Pairing of 24 active neutrons in the orbits above ²⁰⁸Pb: quasi-spin bounds

Above a frozen core, the model keeps seven levels (g9/2, i11/2, j15/2, d5/2, s1/2, g7/2, d3/2) at ε = 0, 0.8, 1.4, 1.6, 2, 2.5, 2.6 MeV, with room for 5, 6, 8, 3, 1, 4, 2 time-reversed pairs. Of the 24 neutrons, one in i11/2 and one in d5/2 stay unpaired (seniority 2), and their fixed energy 2.4 is left out. With p_j pairs in level j, and S₊ = Σ S_j₊ creating a pair in any state,
H = 1.6 p₂ + 2.8 p₃ + 3.2 p₄ + 4 p₅ + 5 p₆ + 5.2 p₇ − G S₊S₋, G = 0.05 MeV.
Bound the lowest energy E in this sector.

Bounds are rounded outwards (lower ones down, upper ones up), and the terms that go into them to the safe side. Gaps come from the printed numbers, unless stated otherwise.

Blocking leaves Ω = 5, 5, 8, 2, 1, 4, 2 places for 11 pairs. The levels are quasi-spins 5/2, 5/2, 4, 1, 1/2, 2, 1, with S_j₊S_j₋ = p_j(Ω_j − p_j + 1). The Fermi sea p = (5, 5, 1, 0, 0, 0, 0) gives E ≤ 10.8 − 0.05·(5·1 + 5·1 + 1·8) = 9.9. The total quasi-spin is ≤ 27/2, so its Casimir gives S₊S₋ ≤ 11·17 = 187 and E ≥ 10.8 − 0.05·187 = 1.45. The state φ that attains 187 fills each level to 11/27, and has energy (11/27)·71.2 − 9.35 ≤ 19.658.

Schur complement. The state φ draws 11 of 27 places without replacement, so its energy variance is (11·16/26)·[266.08/27 − (71.2/27)²] ≤ 19.6366. Orthogonal to φ the quasi-spin is ≤ 25/2, so S₊S₋ ≤ 10·16 and H ≥ 10.8 − 0.05·160 = 2.8. With φ's energy rounded down, the lower root of (19.6574 − E)(2.8 − E) = 19.6366 gives E ≥ 1.706.

Pair vibrations (RPA). Close the lowest two levels, with ten pairs and energy 8. Let b = S_j₋/√Ω_j above and S_j₊/√Ω_j below. Then b†b is at most the number of excitations and [b, b†] ≤ 1, so Bogoliubov's sum of squares for true bosons, if stable, still bounds H from below. Give the bosons the coupling 0.035, and bound the other 0.015 of G by the Casimir. The modes solve
5/z + 5/(z − 1.6) + 8/(2.8 − z) + 2/(3.2 − z) + 1/(4 − z) + 4/(5 − z) + 2/(5.2 − z) = 1/0.035.
At z = 2.1981 the left side is at most 2.2747 + 8.3599 + 13.2913 + 1.9963 + 0.5550 + 1.4277 + 0.6663 < 1/0.035, so this chemical potential is stable, and the roots below that are ≤ 0.186 and 2.039. Their shifts from the closed levels give the zero-point energy, and the extra pair counts at the chemical potential, so E ≥ 8 + 2.1981 − (0.186 − 0) − (2.039 − 1.6) − 0.015·187 ≥ 6.768.

Two-level pieces. Write H as a sum of six pieces, each with one step of the spectrum and a share of G, so that E is at least the sum of their minima. With q pairs above level k, a piece is tridiagonal in q, for two quasi-spins that Perron–Frobenius makes maximal.
k | piece | quasi-spins | q | lowest ≥
1 | 1.6 q − 0.008 S₊S₋ | 5/2, 11 | 6 to 11 | 8.7201
2 | 1.2 q − 0.034 S₊S₋ | 5, 17/2 | 1 to 11 | −0.6263
3 | 0.4 q − 0.0055 S₊S₋ | 9, 9/2 | 0 to 9 | −0.5529
4 | 0.8 q − 0.0015 S₊S₋ | 10, 7/2 | 0 to 7 | −0.1672
5 | 1 q − 0.0005 S₊S₋ | 21/2, 3 | 0 to 6 | −0.0607
6 | 0.2 q − 0.0005 S₊S₋ | 25/2, 1 | 0 to 2 | −0.0830
Piece 1 has diagonal (8.744, 10.24, 11.768, 13.328, 14.92, 16.544) and off-diagonal −0.008·(√560, √960, √1134, √1040, √660). Shifted by −8.7201, its pivots are 0.0239, 0.0203, 0.0240, 1.59, 6.16, 7.8 > 0.
Piece 5 has diagonal (−0.0605, 0.937, 1.9365, 2.938, 3.9415, 4.947, 5.9545) and off-diagonal −0.0005·(√726, √1200, √1404, √1344, √1050, 24). Shifted by 0.0607, its pivots are 0.000200, 0.0902, 1.99, 3.00, 4.00, 5.01, 6.0 > 0.
Piece 6 has diagonal (−0.0825, 0.119, 0.3225) and off-diagonal −0.0005·(√330, √320). Shifted by 0.0830, its pivots are 0.000500, 0.0370, 0.40 > 0.
Summing all six, E ≥ 7.230.

Barta. No off-diagonal element of H is positive, so E is at least the least local energy Hψ/ψ of any ψ > 0. With the amplitude Π x_j^p_j on each placement of the 11 pairs, Hψ/ψ = Σ 2ε_j p_j − G[11 + (Σ p_j/x_j)(Σ (Ω_j − p_j) x_j)]. For x = 1, 0.735, 0.232, 0.182, 0.159, 0.122, 0.12, the five lowest of the 2,357 fillings p and the highest are
(0, 0, 8, 2, 1, 0, 0): 32.8 − 0.05·(11 + 51.7611·9.403) ≥ 7.914
(0, 0, 8, 2, 0, 1, 0): 33.8 − 0.05·(11 + 53.6685·9.44) ≥ 7.918
(0, 0, 2, 2, 1, 4, 2): 46.4 − 0.05·(11 + 75.3526·10.067) ≥ 7.921
(0, 0, 4, 2, 1, 4, 0): 41.6 − 0.05·(11 + 67.3066·9.843) ≥ 7.925
(5, 0, 4, 2, 0, 0, 0): 17.6 − 0.05·(11 + 33.2304·5.49) ≥ 7.928
(0, 5, 0, 0, 0, 4, 2): 38.4 − 0.05·(11 + 56.2563·7.379) ≥ 17.094
So E ≥ 7.914.

The projected BCS state (S₁₊ + 0.4 S₂₊ + 0.095 S₃₊ + 0.066 S₄₊ + 0.041 S₅₊ + 0.027 S₆₊ + 0.026 S₇₊)¹¹|blocked⟩/11! has a squared norm of about 2.75×10⁻⁵, the t¹¹ coefficient of (1 + t)⁵ (1 + 0.16 t)⁵ (1 + 0.009025 t)⁸ (1 + 0.004356 t)² (1 + 0.001681 t) (1 + 0.000729 t)⁴ (1 + 0.000676 t)². It has ⟨p⟩ ≈ 4.87, 4.24, 1.55, 0.200, 0.0403, 0.0710, 0.0330 and, from unrounded values, Σ 2ε_j⟨p_j⟩ ≤ 12.44713 and ⟨S₊S₋⟩ ≥ 68.14561, so E ≤ 12.44713 − 0.05·68.14561 ≤ 9.0399. Barta's least and greatest local energies Hψ/ψ for a converged ψ > 0 (2,357 components, 0.1 s) give 9.0160 ≤ E ≤ 9.0161, with ⟨p⟩ ≈ 4.87, 4.26, 1.54, 0.199, 0.0394, 0.0724, 0.0319. That upper bound is a gain of 0.8839 MeV on the sea, of which this projected state misses 2.7%.

The column G = 0.05 gives the gap from each lower bound above to 9.0161, as a share of that gain. The other two use their own gains, and retuned, unrounded bounds.
method | G = 0.0125 | G = 0.05 | G = 0.2 | time
Casimir | 6622% | 856% | 77% | <1 ms
Schur | 8852% | 827% | 56% | <1 ms
bosons | 11% | 254% | 49% | 0.2 s
two-level pieces | 435% | 202% | 11% | 0.3 s
Barta | 416% | 125% | 6.7% | 90 ms